Charge transfer with three strictly correlated electrons on 7 sites of a kagome lattice

A finite lattice model has three electrons, at most one per site. Along two unit vectors at 60°, the sites are A (0,0), B (1,0), C (0,1), D (2,1), E (0,2), F (1,2), G (2,2):

  A B
   C   D
    E F G

The Coulomb pair energy 60/r is rounded to w = 60, 35, 30, 23, 17 at squared distances r² = 1, 3, 4, 7, 12. For 0 ≤ x ≤ 0.8 the mean occupations are ρ = A 0.8 − x, B 0.2, C x, D 0.5, E 0.6, F 0.9 − x, G x. A plan is a mixture of configurations (lists of occupied sites) with these means, and V(x) is the least mean repulsion of any plan.

The pair energies are
   B  C  D  E  F  G
A 60 60 23 30 23 17
B    60 35 35 30 23
C       30 60 35 23
D          35 60 60
E             60 30
F                60

Lower bounds. For a potential u on the sites, let c be the least of repulsion minus summed u over the 35 configurations. Averaging over a plan gives V(x) ≥ c + Σ u_i ρ_i(x), a line of slope u_C + u_G − u_A − u_F. Each u below is optimal at the stated x, and a configuration that attains c is in brackets.
1. At x = 0, u = (0, 12, 19, 12, 19, 37, 0) has c = 88 − 31 = 57 (ADE) and Σuρ = 53.1 − 18x, so V ≥ 110.1 − 18x.
2. At x = 0.8, u = (0, 12, 37, 19, 19, 19, 7) has c = 88 − 38 = 50 (ADE) and Σuρ = 40.4 + 25x, so V ≥ 90.4 + 25x.
3. Lines 1 and 2 cross at x ≈ 0.46, where u = (0, 11, 36, 11, 35, 36, 0) has c = 88 − 46 = 42 (ADE) and Σuρ = 61.1, so V ≥ 103.1.
4. Lines 1 and 3 cross at x ≈ 0.39, where u = (0, 11, 19, 11, 18, 36, 0) has c = 88 − 29 = 59 (ADE) and Σuρ = 50.9 − 17x, so V ≥ 109.9 − 17x.
5. Lines 2 and 3 cross at x ≈ 0.51, where u = (0, 11, 36, 18, 18, 19, 7) has c = 88 − 36 = 52 (ADE) and Σuρ = 39.1 + 24x, so V ≥ 91.1 + 24x.

Upper bounds. At both ends, and wherever the highest line changes, a plan attains it:
x = 0: 0.4 ADF + 0.3 AEF + 0.2 BEF + 0.1 ADE costs 0.4·106 + 0.3·113 + 0.2·125 + 0.1·88 = 110.1.
Lines 1 and 4, x = 0.2: 0.3 AEF + 0.2 ADF + 0.2 BEG + 0.2 CDF + 0.1 ADE costs 0.3·113 + 0.2·106 + 0.2·88 + 0.2·125 + 0.1·88 = 106.5.
Lines 4 and 3, x = 6.8/17 = 0.4: 0.4 CDF + 0.2 AEG + 0.2 BEG + 0.1 ADE + 0.1 AEF costs 0.4·125 + 0.2·77 + 0.2·88 + 0.1·88 + 0.1·113 = 103.1.
Lines 3 and 5, x = 12/24 = 0.5: 0.4 CDF + 0.2 AEG + 0.2 BEG + 0.1 ADE + 0.1 CEG costs 0.4·125 + 0.2·77 + 0.2·88 + 0.1·88 + 0.1·113 = 103.1.
Lines 5 and 2, x = 0.7: 0.3 CEG + 0.2 BEG + 0.2 CDF + 0.2 CDG + 0.1 ADE costs 0.3·113 + 0.2·88 + 0.2·125 + 0.2·113 + 0.1·88 = 107.9.
x = 0.8: 0.3 CDG + 0.3 CEG + 0.2 BEG + 0.1 CDE + 0.1 CDF costs 0.3·113 + 0.3·113 + 0.2·88 + 0.1·125 + 0.1·125 = 110.4.
Mixing neighbouring plans attains it in between, so V is exact throughout. Its greatest sag below its end-to-end chord is 7.19, and relative to that the largest gap was 17% with 2 lines and 2.7% with 3 or 4.

At a kink two potentials are optimal, so their difference stops a combination of counts n from fluctuating:
x | slope | in every optimal plan
0.2 | −18 → −17 | n(ACG) = 1
0.4 | −17 → 0 | n(CE) = 1
0.5 | 0 → 24 | 7n(DG) − 17n(EF) = −10
0.7 | 24 → 25 | n(AFG) = 1
For any bias b between 0 and 24, V(x) − bx is least at x = 0.5.